Raising a lower bound with T1 and T2 operators, a few at a time: two C–H σ bonds and one lone pair of the methyl anion with the three bonds at C each 8° out of plane

The methyl anion (CH₃⁻, SMILES [CH3-]), with the three bonds at C each 8° out of plane. Bond lengths in Å: C–H3, C–H4 1.15. We keep 6 electrons in 5 delocalized RHF/6-31G orbitals, named by their main parts, and freeze the other 4. Filled in the mean field: 1 = σ(C–H3) + σ(C–H4), 2 = σ(C–H3) − σ(C–H4), 3 = p(C). Empty: 4 = σ*(C–H3) + σ*(C–H4), 5 = σ*(C–H3) − σ*(C–H4).

Let a_p and b_p remove an up and a down electron from orbital p, and E_pq = a_p†a_q + b_p†b_q. Then H = Σ h_pq E_pq + ½ Σ (pq|rs) (E_pq E_rs − δ_qr E_ps) is defined by these rounded integrals, with h_pq = h_qp and (pq|rs) = (qp|rs) = (rs|pq). Any others are set to zero. That can drop small repulsion integrals, apart from their mean field, which we add to h. With that and the rounding, this H is only a model of the active space. Energies are in millihartree.
h11 = −2650, h22 = −2331, h33 = −2111, h44 = −1814, h55 = −1761, h13 = −16, h14 = −359, h25 = −279, h34 = 15
(11|11) = 543, (11|22) = 487, (11|33) = 448, (11|44) = 529, (11|55) = 499, (22|22) = 481, (22|33) = 412, (22|44) = 480, (22|55) = 495, (33|33) = 512, (33|44) = 433, (33|55) = 461, (44|44) = 544, (44|55) = 502, (55|55) = 559
(12|12) = 141, (13|13) = 58, (14|14) = 111, (15|15) = 49, (23|23) = 18, (24|24) = 76, (25|25) = 109, (34|34) = 31, (35|35) = 20, (45|45) = 101
(11|13) = −6, (11|14) = 80, (11|25) = 30, (11|34) = −2, (22|13) = −5, (22|14) = 26, (22|25) = 23, (33|13) = 26, (33|14) = 97, (33|25) = 92, (44|13) = −12, (44|14) = 71, (44|25) = 16, (44|34) = −5, (55|13) = 3, (55|14) = 56, (55|25) = 72, (55|34) = −2
(12|15) = −24, (12|23) = −5, (12|24) = −69, (12|35) = 21, (12|45) = 110, (13|14) = 5, (13|25) = 15, (13|34) = 34, (14|25) = 79, (14|34) = −11, (15|23) = 9, (15|24) = 52, (15|45) = −31, (23|24) = 7, (23|35) = 13, (23|45) = −7, (24|35) = −10, (24|45) = −65, (25|34) = −9, (35|45) = 15

E₀ is the lowest energy of this finite-basis H for 6 electrons with total spin 0. ⟨H⟩ is linear in the moments γ_pq = ⟨E_pq⟩ and Γ(pq|rs) = ⟨E_pq E_rs⟩ − δ_qr γ_ps, the spin-free one- and two-electron reduced density matrices (RDMs). As H is real, we can take the state to be real, with γ_pq = γ_qp and Γ(pq|rs) = Γ(rs|pq) = Γ(qp|sr). Minimizing ⟨H⟩ over all values of the moments that meet a chosen set of necessary conditions is a semidefinite program, and gives a lower bound (the variational 2-RDM method, or bootstrap).

Our operators are the excitations E_pq, the triplet excitations M_pq = √6 b_p†a_q, the singlet pairs S_pq = b_q a_p + b_p a_q, the triplet pairs T_pq = √6 a_q a_p, the hole pairs S† and T†, and c_p = √2 a_p and c†. The square roots only clear fractions. Averaging a state over all directions of its spin leaves γ and Γ unchanged, so we always do so, for trial states too. Then γ and Γ determine the averages of our operators' products, through ⟨a_p†a_q⟩ = γ_pq/2, ⟨a_p†b_r†b_s a_q⟩ = [2Γ(pq|rs) + Γ(ps|rq)]/6 and ⟨a_p†a_r†a_s a_q⟩ = [Γ(pq|rs) − Γ(ps|rq)]/6, and the same with a and b exchanged.

The N-representability conditions that we impose are:
- Sum rules, two for the number of electrons and one for the total spin: Σ γ_pp = 6, Σ_r Γ(pq|rr) = 5γ_pq and Σ_r Γ(pr|rq) = −γ_pq.
- The square O†O has ⟨O†O⟩ ≥ 0 for every real combination O of the operators in a chosen basis, so that their moment matrix ⟨A†B⟩ is positive semidefinite. It has a block for each type of operator, and the constant 1 counts as type E. Complete blocks give the P (S, T), Q (S†, T†) and G (E, M) conditions.

For a cubic operator O, the three-body terms cancel in the anticommutator {O†, O} = O†O + OO†, which we take as its square. So ⟨{O†, O}⟩ ≥ 0 is one more condition on the same moments (Erdahl). Cubic operators in the basis get blocks of their own, with entries ⟨{A†, B}⟩. The blocks Ec and Ma hold the products E_pq c_r (spin 1/2) and M_pq a_r (spin 3/2), and if complete they give the T2 condition. Sc and Ta hold S_pq c_r (spin 1/2) and T_pq a_r (spin 3/2), and give T1. Not all are independent, as S_pq c_r + S_qr c_p + S_rp c_q = 0.

This H is small enough to diagonalize, so we do that first. To make a trial state, we take the main kets of the exact lowest state, and optimize and round their amplitudes. This trial state, which we don't normalize, gives an upper bound. In its kets, pq creates the singlet pair a_p†b_q† + a_q†b_p†, and pp creates a_p†b_p†.
ψ = 1000|11 22 33⟩ − 67|11 33 55⟩ − 61|22 33 44⟩ − 53|11 33 44⟩ + 38|12 33 45⟩ − 26|11 22 44⟩ − 24|22 33 55⟩ − 13|11 22 55⟩ − 10|13 22 44⟩ − 10|14 25 33⟩ − 9|11 23 45⟩ + 9|33 44 55⟩ + 4|11 25 33⟩ + 3|11 44 55⟩ + 3|14 33 55⟩ − 2|11 25 34⟩ − 2|14 22 33⟩ + |13 44 55⟩ + |22 44 55⟩
Its energy is U ≈ −7726.882, and its correlation energy, counted from its first ket, is 33. The orbitals hold 1.98, 1.98, 2.00, 0.02 and 0.02 electrons. By the gap we mean U minus the lower bound, and by a gain or loss a rise or fall of the lower bound. We also use E₀ to judge our progress and decide when to stop.

We start with every linear and quadratic operator in the basis. The bound is then −7727.966.

At each step we look for single operators or small groups that would rule out the current minimizer, and shortlist them, mainly by cheap estimates that use ψ. We try each candidate by solving again, and keep the one that raises the bound most per operator. Those that we show or work through are picked afterwards: the winner, and a sample that favours large gains and violations. Choices are made before rounding, and ties or very near ties are broken arbitrarily. Gains, losses and computed bounds follow from the rounded gaps, so a very small gain or loss shows as zero. Moments, matrix entries, weights and other diagnostics are each rounded from unrounded values, so they can disagree in the last digits, or show as zero when small. Numbers are computed in floating point unless they are called proved. Proved bounds are rounded outwards, and the windows between them come from the printed numbers, as do percentages. By the minimizer we mean the optimal moments, taken near their analytic centre if they aren't unique.

The dual solution is a certificate: it writes ⟨H⟩ as the bound plus nonnegative terms, such as weighted squares. A term's slack is its value in ψ, so the slacks add up to the gap and show where the bound, or ψ, falls short. In a tight certificate, an operator's square can therefore have a large weight only if the operator nearly annihilates ψ. A certificate's split into squares isn't unique, so squares that we quote in different places can come from different splits. If a square averages to −v at the minimizer, forcing it up to zero should raise the bound by about kv²/2, where k is its stiffness. A new operator often gains more than that, since it allows other squares too. One extra solve gives the stiffness of every square: 1/k = gᵀ(∇²Φ)⁻¹g, where g is the gradient of that average with respect to the independent moments, and Φ = −μ Σ log det is the interior-point solver's barrier, summed over the blocks and scalar inequalities, at the central path's point with μ = gap/200.

Step 1. The gap is 1.084. We try 22 candidates, and show 6.
Slack in each block or other part of the certificate, leaving out any that rounds to zero: E 0.56, M 0.19, S 0.03, S† 0.10, T† 0.20.
(a) The minimizer has Γ(44|55) = 0.0107 (0.0082 in ψ) and Γ(44|44) = 0.0163 (0.0147 in ψ). For A = M42a4, B = M41a5 and C = M51a4,
⟨{A†, A}⟩ = 3γ44 − Γ(22|44) − 2Γ(24|42) − 3Γ(44|44) = 0.0221
⟨{A†, B}⟩ = Γ(12|54) − Γ(14|52) = −0.0378, ⟨{B†, B}⟩ = 3γ44 − 2Γ(11|44) + Γ(11|55) − Γ(14|41) − Γ(15|51) − 2Γ(44|55) − Γ(45|54) = 0.056
⟨{A†, C}⟩ = −2Γ(12|45) − Γ(15|42) = 0.0189, ⟨{B†, C}⟩ = −3Γ(45|45) = −0.034, ⟨{C†, C}⟩ = 3γ55 + Γ(11|44) − 2Γ(11|55) − Γ(14|41) − Γ(15|51) − 2Γ(44|55) − Γ(45|54) = 0.021
So O = A + 0.9B + 0.5C has ⟨{O†, O}⟩ = −0.0070, against 0.0021 in ψ.
Adding M41a5, M42a4 and M51a4 would give the enlarged matrix the lowest eigenvalue −0.0035, whose eigenvector's square has stiffness 53000, which suggests a gain of 0.32. They gain 0.335, though none of them helps alone.
(b) The minimizer has γ55 = 0.0200 (0.0183 in ψ) and Γ(12|54) = −0.0230 (−0.0219 in ψ; coefficient 220 in ⟨H⟩). For A = S12c5, B = S22c4 and C = S33c4,
⟨{A†, A}⟩ = 4 − 2γ11 − 2γ22 − 2γ55 + 2Γ(11|22) + Γ(11|55) + 2Γ(12|21) + Γ(22|55) = 0.0265
⟨{A†, B}⟩ = 2Γ(12|54) = −0.0461, ⟨{B†, B}⟩ = 8 − 8γ22 − 4γ44 + 4Γ(22|22) + 4Γ(22|44) = 0.077
⟨{A†, C}⟩ = 0, ⟨{B†, C}⟩ = 4Γ(23|23) = 0.022, ⟨{C†, C}⟩ = 8 − 8γ33 − 4γ44 + 4Γ(33|33) + 4Γ(33|44) = 0.080
So O = A + 0.6B − 0.2C has ⟨{O†, O}⟩ = −0.0032, against 0.0022 in ψ.
Adding S12c5, S22c4 and S33c4 would give eigenvalue −0.0023 and stiffness 51000, so we expect 0.13. They gain 0.113, though none of them helps alone.
(c) The minimizer has Γ(44|44) = 0.0163 (0.0147 in ψ) and Γ(44|55) = 0.0107 (0.0082 in ψ). For A = M42a4 and B = M41a5,
⟨{A†, A}⟩ = 3γ44 − Γ(22|44) − 2Γ(24|42) − 3Γ(44|44) = 0.0221
⟨{A†, B}⟩ = Γ(12|54) − Γ(14|52) = −0.0378, ⟨{B†, B}⟩ = 3γ44 − 2Γ(11|44) + Γ(11|55) − Γ(14|41) − Γ(15|51) − 2Γ(44|55) − Γ(45|54) = 0.056
So O = A + 0.7B has ⟨{O†, O}⟩ = −0.0034, against 0.0011 in ψ.
Adding M41a5 and M42a4 would give eigenvalue −0.0026 and stiffness 52000, so we expect 0.18. They gain 0.155, though neither helps alone.
Gains from other candidates: M11a4, M21a5 and M22a4 → 0.092; M21a5 and M22a4 → 0.074; M21a5, M22a4 and M23a5 → 0.144.
We keep M41a5, M42a4 and M51a4. Since M41a5 takes an electron from the nearly empty orbital 5, and its adjoint puts an electron into the nearly full σ(C–H3) + σ(C–H4), both nearly annihilate ψ, and its square averages to only 0.050 there. The new certificate has M41a5 in the square of M42a4 + 0.88 M41a5 + 0.33 M51a4, with weight 94, and its cross terms with M41a5 supply 166 of the coefficient 220 of Γ(12|54) in ⟨H⟩.

Step 2. The gap is 0.749. We try 29 candidates, and show 9.
Slack by part: E 0.36, M 0.06, S 0.06, S† 0.09, T† 0.09, Ma 0.09.
Terms with most slack, taking at most one from each block: the square of E24 − 0.64 E45 − 0.6 E12 + 0.56 E15 + … with weight 129 has 0.16; the square of M42a4 + 0.88 M41a5 + 0.33 M51a4 with weight 94 has 0.09.
(a) The minimizer has Γ(12|24) = 0.013 (0.004 in ψ; coefficient −138 in ⟨H⟩) and Γ(44|44) = 0.0159 (0.0147 in ψ). For A = M42a4, B = M41a5 and C = M22a5,
⟨{A†, A}⟩ = 3γ44 − Γ(22|44) − 2Γ(24|42) − 3Γ(44|44) = 0.0267
⟨{A†, B}⟩ = Γ(12|54) − Γ(14|52) = −0.0374, ⟨{B†, B}⟩ = 3γ44 − 2Γ(11|44) + Γ(11|55) − Γ(14|41) − Γ(15|51) − 2Γ(44|55) − Γ(45|54) = 0.0536
⟨{A†, C}⟩ = −2Γ(24|45) − Γ(25|44) = −0.0044, ⟨{B†, C}⟩ = −2Γ(12|24) − Γ(14|22) = −0.0025, ⟨{C†, C}⟩ = 3γ22 − 3Γ(22|22) − Γ(22|55) − 2Γ(25|52) = 0.018
So O = A + 0.7B + 0.3C has ⟨{O†, O}⟩ = −0.0015, against 0.0017 in ψ.
Adding M22a5 would give eigenvalue −0.0012 and stiffness 93000, so we expect 0.067. It gains 0.116.
(b) The minimizer has Γ(55|55) = 0.0121 (0.0105 in ψ) and Γ(44|55) = 0.0106 (0.0082 in ψ). For A = M52a5, B = M41a5 and C = M51a4,
⟨{A†, A}⟩ = 3γ55 − Γ(22|55) − 2Γ(25|52) − 3Γ(55|55) = 0.01735
⟨{A†, B}⟩ = −2Γ(12|54) − Γ(14|52) = 0.03037, ⟨{B†, B}⟩ = 3γ44 − 2Γ(11|44) + Γ(11|55) − Γ(14|41) − Γ(15|51) − 2Γ(44|55) − Γ(45|54) = 0.05359
⟨{A†, C}⟩ = Γ(12|45) − Γ(15|42) = −0.01511, ⟨{B†, C}⟩ = −3Γ(45|45) = −0.0295, ⟨{C†, C}⟩ = 3γ55 + Γ(11|44) − 2Γ(11|55) − Γ(14|41) − Γ(15|51) − 2Γ(44|55) − Γ(45|54) = 0.0210
So O = A − 0.7B − 0.3C has ⟨{O†, O}⟩ = −0.00034, against 0.00095 in ψ.
Adding M52a5 would give eigenvalue −0.00026 and stiffness 22000, so we expect 0.001. It gains 0.001.
Gains from other candidates: M11a5 → 0.036; M12a4 and M44a5 → 0.088; M14a5 → 0.005; M22a5 and M44a5 → 0.120; M31a2 → 0.005; M32a3 → 0.008; M32a4 → 0.039.
We keep M22a5. The new certificate has M22a5 in the square of M42a4 + 0.86 M41a5 + 0.27 M51a4 + 0.16 M22a5, with weight 110, and its cross terms with M22a5 supply −61 of the coefficient −138 of Γ(12|24) in ⟨H⟩.

Step 3. The gap is 0.633. We try 28 candidates, and show 10.
(a) The minimizer has Γ(11|55) = 0.0282 (0.0265 in ψ) and Γ(12|54) = −0.0229 (−0.0219 in ψ; coefficient 220 in ⟨H⟩). For A = M11a5 and B = M12a4,
⟨{A†, A}⟩ = 3γ11 − 3Γ(11|11) − Γ(11|55) − 2Γ(15|51) = 0.0269
⟨{A†, B}⟩ = Γ(12|54) − Γ(14|52) = −0.0378, ⟨{B†, B}⟩ = 3γ11 − 2Γ(11|22) − 2Γ(11|44) − Γ(12|21) − Γ(14|41) + Γ(22|44) − Γ(24|42) = 0.0506
So O = A + 0.7B has ⟨{O†, O}⟩ = −0.0012, against 0.00081 in ψ.
Adding M11a5 and M12a4 would give eigenvalue −0.0015 and stiffness 41000, so we expect 0.046. They gain 0.074, and separately they gain 0.012 and 0.011.
(b) The minimizer has Γ(12|54) = −0.0229 (−0.0219 in ψ; coefficient 220 in ⟨H⟩) and γ14 = −0.0037 (−0.0045 in ψ; coefficient −718 in ⟨H⟩). For A = M22a5, B = M42a4, C = M12a4 and D = M41a5,
⟨{A†, A}⟩ = 3γ22 − 3Γ(22|22) − Γ(22|55) − 2Γ(25|52) = 0.01891
⟨{A†, B}⟩ = −2Γ(24|45) − Γ(25|44) = −0.00225, ⟨{B†, B}⟩ = 3γ44 − Γ(22|44) − 2Γ(24|42) − 3Γ(44|44) = 0.0276
⟨{A†, C}⟩ = −2Γ(12|54) − Γ(14|52) = 0.03085, ⟨{B†, C}⟩ = 3γ14 − Γ(12|24) − 2Γ(14|22) − 3Γ(14|44) = −0.00294, ⟨{C†, C}⟩ = 3γ11 − 2Γ(11|22) − 2Γ(11|44) − Γ(12|21) − Γ(14|41) + Γ(22|44) − Γ(24|42) = 0.0506
⟨{A†, D}⟩ = −2Γ(12|24) − Γ(14|22) = −0.00090, ⟨{B†, D}⟩ = Γ(12|54) − Γ(14|52) = −0.03785, ⟨{C†, D}⟩ = 0, ⟨{D†, D}⟩ = 3γ44 − 2Γ(11|44) + Γ(11|55) − Γ(14|41) − Γ(15|51) − 2Γ(44|55) − Γ(45|54) = 0.0533
So O = A + 0.8B − 0.6C + 0.6D has ⟨{O†, O}⟩ = −0.0012, against 0.0015 in ψ.
Adding M12a4 would give eigenvalue −0.00063 and stiffness 32000, so we expect 0.006. It gains 0.011.
Gains from other candidates: M11a2 → 0.012; M14a5 → 0.004; M23a4 → 0.009; M32a3 → 0.012; M33a5 → 0.006; M42a3 → 0.010; M43a5 → 0.010; M53a4 → 0.004.
We keep M11a5 and M12a4. Since M12a4 puts an electron into the nearly full σ(C–H3) + σ(C–H4), and its adjoint puts an electron into the nearly full σ(C–H3) − σ(C–H4), both nearly annihilate ψ, and its square averages to only 0.049 there. The new certificate has M12a4 in the square of M11a5 + 0.85 M12a4 + 0.2 M42a4 − 0.16 M22a5 + …, with weight 42, and its cross terms with M12a4 supply 94 of the coefficient 220 of Γ(12|54) in ⟨H⟩.

Step 4. The gap is 0.559. We try 24 candidates, and show 7.
Slack by part: E 0.19, M 0.09, S 0.03, S† 0.08, T† 0.07, Ma 0.10.
Terms with most slack: the square of E24 + 0.73 E15 − 0.64 E35 − 0.42 E45 + … with weight 110 has 0.09; the square of M42a4 + 0.79 M41a5 + 0.27 M11a5 + 0.2 M22a5 + … with weight 108 has 0.08; the square of T14† + 0.68 T25† − 0.05 T34† + … with weight 183 has 0.042.
Gains from some candidates: M21a4 and M41a2 → 0.023; M33a5 → 0.019; M42a3 → 0.021; M43a5 → 0.006; M44a5 → 0.019; M51a3 → 0.014; M52a5 → 0.001.
A larger group can help where its members can't. So when progress is slow, we may also add many of a block's operators at once, and repeatedly drop those that the certificate needs least. Of the groups along the way that are small enough for one step (never over 14) and keep over 15% of the gain that the pruning starts with, we take the one that gains most per operator. Blocks that are hardly violated or lack fewer than four operators are left out. A dash means that the operators added gain too little to be worth pruning, or that pruning left no such group. In block Ec the pruning starts from only 64 of the missing operators.
block | lowest eigenvalue if complete | missing operators | gain from all | group left by pruning | its gain | per operator
Ec | −0.0037 | 125 | 0.536 | E11c5, E14c2, E14c5, E15c1, E21c4, E22c5, E24c1, E25c2, E25c5, E33c5, E35c3, E42c1, E45c1, E45c4 | 0.063 | 0.0045
Ma | −0.0035 | 44 | 0.497 | M13a5, M21a4, M23a4, M31a5, M32a4, M41a2, M42a3, M51a3 | 0.210 | 0.026
Sc | −0.0036 | 50 | 0.390 | S22c1, S33c1, S44c1, S45c2, S55c1, S55c3 | 0.120 | 0.020
We keep M13a5, M21a4, M23a4, M31a5, M32a4, M41a2, M42a3 and M51a3.

Step 5. The gap is 0.349. We try 24 candidates, and show 9.
Terms with most slack: the square of E25 + 0.78 E14 − 0.16 E22 + 0.59 + … with weight 248 has 0.05; the square of M55 + 0.98 M44 + 0.59 M14 + 0.34 M11 + … with weight 33 has 0.05.
(a) The minimizer has Γ(55|55) = 0.0116 (0.0105 in ψ) and Γ(44|55) = 0.0098 (0.0082 in ψ). For A = M52a5 and B = M42a4,
⟨{A†, A}⟩ = 3γ55 − Γ(22|55) − 2Γ(25|52) − 3Γ(55|55) = 0.01708
⟨{A†, B}⟩ = −Γ(44|55) − 2Γ(45|54) = −0.02213, ⟨{B†, B}⟩ = 3γ44 − Γ(22|44) − 2Γ(24|42) − 3Γ(44|44) = 0.0276
So O = A + 0.8B has ⟨{O†, O}⟩ = −0.00066, against 0.00019 in ψ.
Adding M52a5 would give eigenvalue −0.00080 and stiffness 72000, so we expect 0.023. It gains 0.046.
(b) The minimizer has Γ(55|55) = 0.0116 (0.0105 in ψ) and Γ(44|55) = 0.0098 (0.0082 in ψ). For A = M54a5 and B = M22a4,
⟨{A†, A}⟩ = 3γ55 − Γ(44|55) − 2Γ(45|54) − 3Γ(55|55) = 0.0001
⟨{A†, B}⟩ = Γ(22|55) + 2Γ(25|52) = 0.0051, ⟨{B†, B}⟩ = 3γ22 − 3Γ(22|22) − Γ(22|44) − 2Γ(24|42) = 0.028
So O = A − 0.2B has ⟨{O†, O}⟩ = −0.00082, against 0.00020 in ψ.
Adding M22a4 and M54a5 would give eigenvalue −0.00084 and stiffness 63000, so we expect 0.022. They gain 0.026, though neither helps alone.
(c) The minimizer has γ55 = 0.0190 (0.0183 in ψ) and Γ(45|54) = 0.0062 (0.0070 in ψ; coefficient 101 in ⟨H⟩). For A = S45c3, B = S55c2 and C = S12c3,
⟨{A†, A}⟩ = 4 − 2γ33 − 2γ44 − 2γ55 + Γ(33|44) + Γ(33|55) + 2Γ(44|55) + 2Γ(45|54) = 0.03077
⟨{A†, B}⟩ = 2Γ(23|54) = 0.0037, ⟨{B†, B}⟩ = 8 − 4γ22 − 8γ55 + 4Γ(22|55) + 4Γ(55|55) = 0.026
⟨{A†, C}⟩ = 2Γ(14|25) + 2Γ(15|24) = −0.3470, ⟨{B†, C}⟩ = −2Γ(15|35) = 0.011, ⟨{C†, C}⟩ = 4 − 2γ11 − 2γ22 − 2γ33 + 2Γ(11|22) + Γ(11|33) + 2Γ(12|21) + Γ(22|33) = 3.949
So O = A − 0.2B + 0.09C has ⟨{O†, O}⟩ = −0.00054, against 0.00058 in ψ.
Adding S12c3, S45c3 and S55c2 would give eigenvalue −0.00055 and stiffness 80000, so we expect 0.012. They gain 0.013, though none of them helps alone.
Gains from other candidates: M11a2 → 0.006; M11a2, M21a3 and M31a2 → 0.051; M11a4 and M54a5 → 0.030; M32a3 → 0.020; M33a5 → 0.021; M43a5 → 0.015.
We keep M52a5. The new certificate has M52a5 in the square of M52a5 + 0.89 M42a4 + 0.2 M11a5 + 0.1 M12a4 + …, with weight 75, and its cross terms with M52a5 supply −31 of the coefficient −62 of Γ(15|54) in ⟨H⟩.

Step 6. The gap is 0.303. We try 23 candidates, and show 7.
(a) The minimizer has Γ(22|25) = 0.014 (0.008 in ψ; coefficient 46 in ⟨H⟩) and Γ(55|55) = 0.0114 (0.0105 in ψ). For A = M52a5, B = M42a4, C = M22a5 and D = M34a5,
⟨{A†, A}⟩ = 3γ55 − Γ(22|55) − 2Γ(25|52) − 3Γ(55|55) = 0.01790
⟨{A†, B}⟩ = −Γ(44|55) − 2Γ(45|54) = −0.021990, ⟨{B†, B}⟩ = 3γ44 − Γ(22|44) − 2Γ(24|42) − 3Γ(44|44) = 0.02736
⟨{A†, C}⟩ = 3γ25 − 3Γ(22|25) − 3Γ(25|55) = −0.00034, ⟨{B†, C}⟩ = −2Γ(24|45) − Γ(25|44) = −0.00181, ⟨{C†, C}⟩ = 3γ22 − 3Γ(22|22) − Γ(22|55) − 2Γ(25|52) = 0.019
⟨{A†, D}⟩ = −2Γ(24|35) − Γ(25|34) = −0.0683, ⟨{B†, D}⟩ = Γ(24|35) + 2Γ(25|34) = 0.042, ⟨{C†, D}⟩ = −Γ(22|34) − 2Γ(23|42) = 0.001, ⟨{D†, D}⟩ = 3γ33 − 2Γ(33|44) − 2Γ(33|55) − Γ(34|43) − Γ(35|53) + Γ(44|55) − Γ(45|54) = 5.88
So O = A + 0.8B + 0.1C + 0.006D has ⟨{O†, O}⟩ = −0.00014, against 0.00016 in ψ.
Adding M34a5 would give eigenvalue −0.00035 and stiffness 490000, so we expect 0.030. It gains 0.038.
(b) The minimizer has γ55 = 0.0190 (0.0183 in ψ) and γ44 = 0.02285 (0.02252 in ψ). For A = S24c5 and B = S45c2,
⟨{A†, A}⟩ = 4 − 2γ22 − 2γ44 − 2γ55 + 2Γ(22|44) + Γ(22|55) + 2Γ(24|42) + Γ(44|55) = 0.003638
⟨{A†, B}⟩ = −2 + γ22 + γ44 + γ55 − Γ(22|44) − Γ(24|42) + Γ(25|52) − Γ(44|55) − Γ(45|54) = −0.010448, ⟨{B†, B}⟩ = 4 − 2γ22 − 2γ44 − 2γ55 + Γ(22|44) + Γ(22|55) + 2Γ(44|55) + 2Γ(45|54) = 0.02967
So O = A + 0.35B has ⟨{O†, O}⟩ = −0.000041, against 0.00019 in ψ.
Adding S24c5 and S45c2 would give eigenvalue −0.000037 and stiffness 110000, so we expect less than 0.001. They gain 0.000.
Gains from other candidates: M14a5 → 0.029; M21a3 → 0.006; M21a3, M31a2 and M34a5 → 0.077; M43a5 → 0.031; M44a5 → 0.021.
We keep M34a5.

Step 7. The gap is 0.265. We try 23 candidates, and show 11.
(a) For A = M22a5, B = M33a5, C = M12a4 and D = M11a5,
⟨{A†, A}⟩ = 3γ22 − 3Γ(22|22) − Γ(22|55) − 2Γ(25|52) = 0.018908
⟨{A†, B}⟩ = −Γ(22|33) − 2Γ(23|32) = −0.001383, ⟨{B†, B}⟩ = 3γ33 − 3Γ(33|33) − Γ(33|55) − 2Γ(35|53) = 0.00168
⟨{A†, C}⟩ = −2Γ(12|54) − Γ(14|52) = 0.02969, ⟨{B†, C}⟩ = 0, ⟨{C†, C}⟩ = 3γ11 − 2Γ(11|22) − 2Γ(11|44) − Γ(12|21) − Γ(14|41) + Γ(22|44) − Γ(24|42) = 0.04945
⟨{A†, D}⟩ = −Γ(11|22) − 2Γ(12|21) = −0.02165, ⟨{B†, D}⟩ = −Γ(11|33) − 2Γ(13|31) = −0.00064, ⟨{C†, D}⟩ = Γ(12|54) − Γ(14|52) = −0.03655, ⟨{D†, D}⟩ = 3γ11 − 3Γ(11|11) − Γ(11|55) − 2Γ(15|51) = 0.02790
So O = A + 0.9B − 0.4C + 0.3D has ⟨{O†, O}⟩ = −0.00011, against 0.00019 in ψ.
Adding M33a5 would give eigenvalue −0.00041 and stiffness 140000, so we expect 0.012. It gains 0.023.
(b) The minimizer has γ55 = 0.0189 (0.0183 in ψ) and Γ(22|55) = 0.0103 (0.0108 in ψ). For A = S24c5, B = S25c4 and C = S55c3,
⟨{A†, A}⟩ = 4 − 2γ22 − 2γ44 − 2γ55 + 2Γ(22|44) + Γ(22|55) + 2Γ(24|42) + Γ(44|55) = 0.0035
⟨{A†, B}⟩ = −2 + γ22 + γ44 + γ55 − Γ(22|44) − Γ(22|55) − Γ(24|42) − Γ(25|52) + Γ(45|54) = 0.0069, ⟨{B†, B}⟩ = 4 − 2γ22 − 2γ44 − 2γ55 + Γ(22|44) + 2Γ(22|55) + 2Γ(25|52) + Γ(44|55) = 0.0122
⟨{A†, C}⟩ = −2Γ(23|45) − 2Γ(25|43) = −0.0065, ⟨{B†, C}⟩ = 2Γ(25|43) = −0.004, ⟨{C†, C}⟩ = 8 − 4γ33 − 8γ55 + 4Γ(33|55) + 4Γ(55|55) = 0.05
So O = A − 0.5B + 0.1C has ⟨{O†, O}⟩ = −0.00075, against 0.00027 in ψ.
Adding S24c5, S25c4 and S55c3 would give eigenvalue −0.00066 and stiffness 32000, so we expect 0.007. They gain 0.007, though none of them helps alone.
Gains from other candidates: M11a2, M21a3 and M31a2 → 0.057; M14a5 → 0.021; M21a3 and M31a2 → 0.039; M21a3, M31a2 and M33a5 → 0.059; M31a2 → 0.016; M32a3 → 0.013; M44a5 → 0.023; M53a4 → 0.008; S24c5 and S45c2 → 0.001.
We keep M33a5. The new certificate has M33a5 in the square of M21a4 − 0.96 M22a5 − 0.62 M11a5 − 0.59 M33a5 + …, with weight 55.

Step 8. The gap is 0.242. We try 23 candidates, and show 9.
Terms with most slack: the square of E25 + 0.56 E14 − 0.11 E22 + 0.43 + … with weight 279 has 0.05; the square of M52a5 − 0.8 M21a4 − 0.7 M31a5 − 0.67 M32a4 + … with weight 31 has 0.031.
(a) The minimizer has Γ(55|55) = 0.0112 (0.0105 in ψ) and Γ(44|55) = 0.0094 (0.0082 in ψ). For A = M54a5 and B = M22a4,
⟨{A†, A}⟩ = 3γ55 − Γ(44|55) − 2Γ(45|54) − 3Γ(55|55) = 0.00047
⟨{A†, B}⟩ = Γ(22|55) + 2Γ(25|52) = 0.00452, ⟨{B†, B}⟩ = 3γ22 − 3Γ(22|22) − Γ(22|44) − 2Γ(24|42) = 0.0273
So O = A − 0.2B has ⟨{O†, O}⟩ = −0.00025, against 0.00020 in ψ.
Adding M22a4 and M54a5 would give eigenvalue −0.00027 and stiffness 100000, so we expect 0.004. They gain 0.004, though neither helps alone.
(b) The minimizer has Γ(55|55) = 0.0112 (0.0105 in ψ) and Γ(44|55) = 0.0094 (0.0082 in ψ). For A = M54a5 and B = M11a4,
⟨{A†, A}⟩ = 3γ55 − Γ(44|55) − 2Γ(45|54) − 3Γ(55|55) = 0.00047
⟨{A†, B}⟩ = Γ(11|55) + 2Γ(15|51) = −0.0044, ⟨{B†, B}⟩ = 3γ11 − 3Γ(11|11) − Γ(11|44) − 2Γ(14|41) = 0.018
So O = A + 0.2B has ⟨{O†, O}⟩ = −0.00057, against 0.00023 in ψ.
Adding M11a4 and M54a5 would give eigenvalue −0.00057 and stiffness 63000, so we expect 0.010. They gain 0.011, though neither helps alone.
(c) The minimizer has Γ(55|55) = 0.0112 (0.0105 in ψ) and Γ(44|55) = 0.0094 (0.0082 in ψ). For A = M52a5, B = M41a5 and C = M43a5,
⟨{A†, A}⟩ = 3γ55 − Γ(22|55) − 2Γ(25|52) − 3Γ(55|55) = 0.01795
⟨{A†, B}⟩ = −2Γ(12|54) − Γ(14|52) = 0.02966, ⟨{B†, B}⟩ = 3γ44 − 2Γ(11|44) + Γ(11|55) − Γ(14|41) − Γ(15|51) − 2Γ(44|55) − Γ(45|54) = 0.05060
⟨{A†, C}⟩ = −2Γ(23|45) − Γ(25|43) = −0.00840, ⟨{B†, C}⟩ = −2Γ(13|44) + Γ(13|55) − Γ(14|43) − Γ(15|53) = −0.0058, ⟨{C†, C}⟩ = 3γ44 − 2Γ(33|44) + Γ(33|55) − Γ(34|43) − Γ(35|53) − 2Γ(44|55) − Γ(45|54) = 0.034
So O = A − 0.57B + 0.15C has ⟨{O†, O}⟩ = −0.00019, against 0.00050 in ψ.
Adding M43a5 would give eigenvalue −0.00036 and stiffness 450000, so we expect 0.029. It gains 0.027.
Gains from other candidates: M11a2 → 0.007; M11a2, M21a3 and M31a2 → 0.046; M12a3 and M31a2 → 0.029; M21a3 → 0.008; M21a3 and M31a2 → 0.036; M53a4 → 0.012.
We keep M43a5.

Step 9. The gap is 0.215. We try 23 candidates, and show 10.
add | lowest eigenvector of the enlarged matrix | eigenvalue −v | eigenvector's square in ψ | k | kv²/2 | gain
M11a4, M22a4, M54a5 | 0.9 M54a5 + 0.5 M11a4 + 0.2 M22a4 | −0.00049 | 0.00027 | 46000 | 0.006 | 0.007
M12a3, M21a3, M31a2 | 0.6 M31a2 − 0.4 M31a5 − 0.3 M32a4 − 0.3 M21a4 + … | −0.0010 | 0.00030 | 45000 | 0.023 | 0.043
M12a3, M31a2 | 0.6 M31a2 − 0.3 M31a5 − 0.3 M32a4 − 0.3 M12a3 + … | −0.00085 | 0.00026 | 54000 | 0.020 | 0.032
M14a5 | 0.6 M12a4 + 0.6 M11a5 + 0.3 M21a4 − 0.012 M14a5 + … | −0.00027 | 0.00035 | 230000 | 0.008 | 0.017
M21a3 | 0.7 M21a4 + 0.4 M12a4 + 0.3 M41a5 − 0.05 M21a3 + … | −0.00012 | 0.00022 | 800000 | 0.006 | 0.010
M21a3, M31a2 | 0.5 M31a2 − 0.4 M31a5 − 0.4 M13a5 − 0.4 M21a4 + … | −0.00091 | 0.00046 | 44000 | 0.018 | 0.037
M21a3, M31a2, M53a4 | 0.5 M31a2 − 0.4 M31a5 − 0.4 M13a5 − 0.3 M21a4 + … | −0.0010 | 0.00042 | 41000 | 0.021 | 0.043
M31a2 | 0.6 M31a5 + 0.6 M13a5 + 0.5 M32a4 − 0.2 M31a2 + … | −0.00018 | 0.00027 | 340000 | 0.006 | 0.011
M53a4 | 0.6 M22a5 − 0.5 M13a5 − 0.4 M31a5 − 0.08 M53a4 + … | −0.000072 | 0.00019 | 910000 | 0.002 | 0.006
S24c5, S25c4, S55c3 | 0.9 S24c5 − 0.5 S25c4 + 0.08 S55c3 | −0.00039 | 0.00021 | 44000 | 0.003 | 0.004
We keep M21a3 and M31a2.

In tables, O combines the new operators, and perhaps some already in the basis, so that its square has a negative average at the minimizer.

Steps 10 to 17, showing only what we keep:
step | gap | add | O | ⟨{O†, O}⟩ | in ψ | gain
10 | 0.178 | M14a5 | (no short one found with round coefficients and a sizeable violation) | – | – | 0.012
11 | 0.166 | M11a2 | (no short one found with round coefficients and a sizeable violation) | – | – | 0.008
12 | 0.158 | M12a5, M51a5, M52a4, M54a5 | M54a5 + 0.4 M51a5 + 0.3 M52a4 − 0.2 M12a5 | −0.0013 | 0.00068 | 0.021
13 | 0.137 | M22a4, M32a5, M51a2 | M22a4 − 0.9 M12a5 + 0.2 M32a5 + 0.03 M51a2 | −0.00053 | 0.00038 | 0.022
14 | 0.115 | M24a5 | M12a5 − 0.95 M22a4 − 0.9 M54a5 − 0.2 M32a5 − 0.03 M51a2 + 0.01 M24a5 | −0.00023 | 0.00031 | 0.009
15 | 0.106 | M53a4 | (no short one found with round coefficients and a sizeable violation) | – | – | 0.005
16 | 0.101 | M21a5 | M12a5 − 0.6 M22a4 + 0.4 M21a5 − 0.2 M32a5 − 0.033 M51a2 | −0.00010 | 0.00018 | 0.004
17 | 0.097 | M11a4 | M12a5 + 0.77 M21a5 − 0.65 M22a4 − 0.64 M11a4 − 0.25 M32a5 − 0.034 M51a2 | −0.00010 | 0.000069 | 0.012

With 33 operators added, the bound is −7726.967 and the gap is 0.085. We stop here, because little is left to gain in this way.

To judge what completing one block would gain, we can add up kv²/2 over the negative eigenvectors that it would have at the last minimizer:
block | lowest eigenvalue | Σ kv²/2 | gain
Ec | −0.00052 | 0.090 | 0.062
Ma | −0.00046 | 0.016 | 0.023
Sc | −0.00058 | 0.042 | 0.025
Ta | 0 | 0 | 0.000
Completing every cubic block would leave a gap of 0.023.

The sum-of-squares certificate for the conditions that we chose, rounded to rational numbers and verified in exact arithmetic, proves E₀ ≥ −7726.968. These are some of its main squares:
weight | operator | slack
169 | M22a5 + 0.43 M21a4 + 0.41 M11a5 + 0.32 M33a5 + … | 0.006
101 | M11a5 + 0.65 M12a4 + 0.46 M52a5 + 0.38 M42a4 + … | 0.007
71 | M52a5 + 0.63 M42a4 + 0.22 M11a2 + 0.15 M21a4 + … | 0.005
65 | M12a5 − 0.75 M22a4 − 0.68 M54a5 − 0.59 M11a4 + … | 0.004
46 | M31a5 + 0.94 M13a5 + 0.84 M32a4 + 0.62 M23a4 + … | 0.006
43 | M21a4 − 0.55 M11a2 + 0.38 M42a4 + 0.34 M12a4 + … | 0.006

With the trial state, we have proved −7726.968 ≤ E₀ ≤ −7726.882, a window of 0.086, or 0.26% of ψ's correlation energy. Our earlier diagonalization gave E₀ ≈ −7726.905, so the lower bound is off by 0.063 and the upper by 0.023.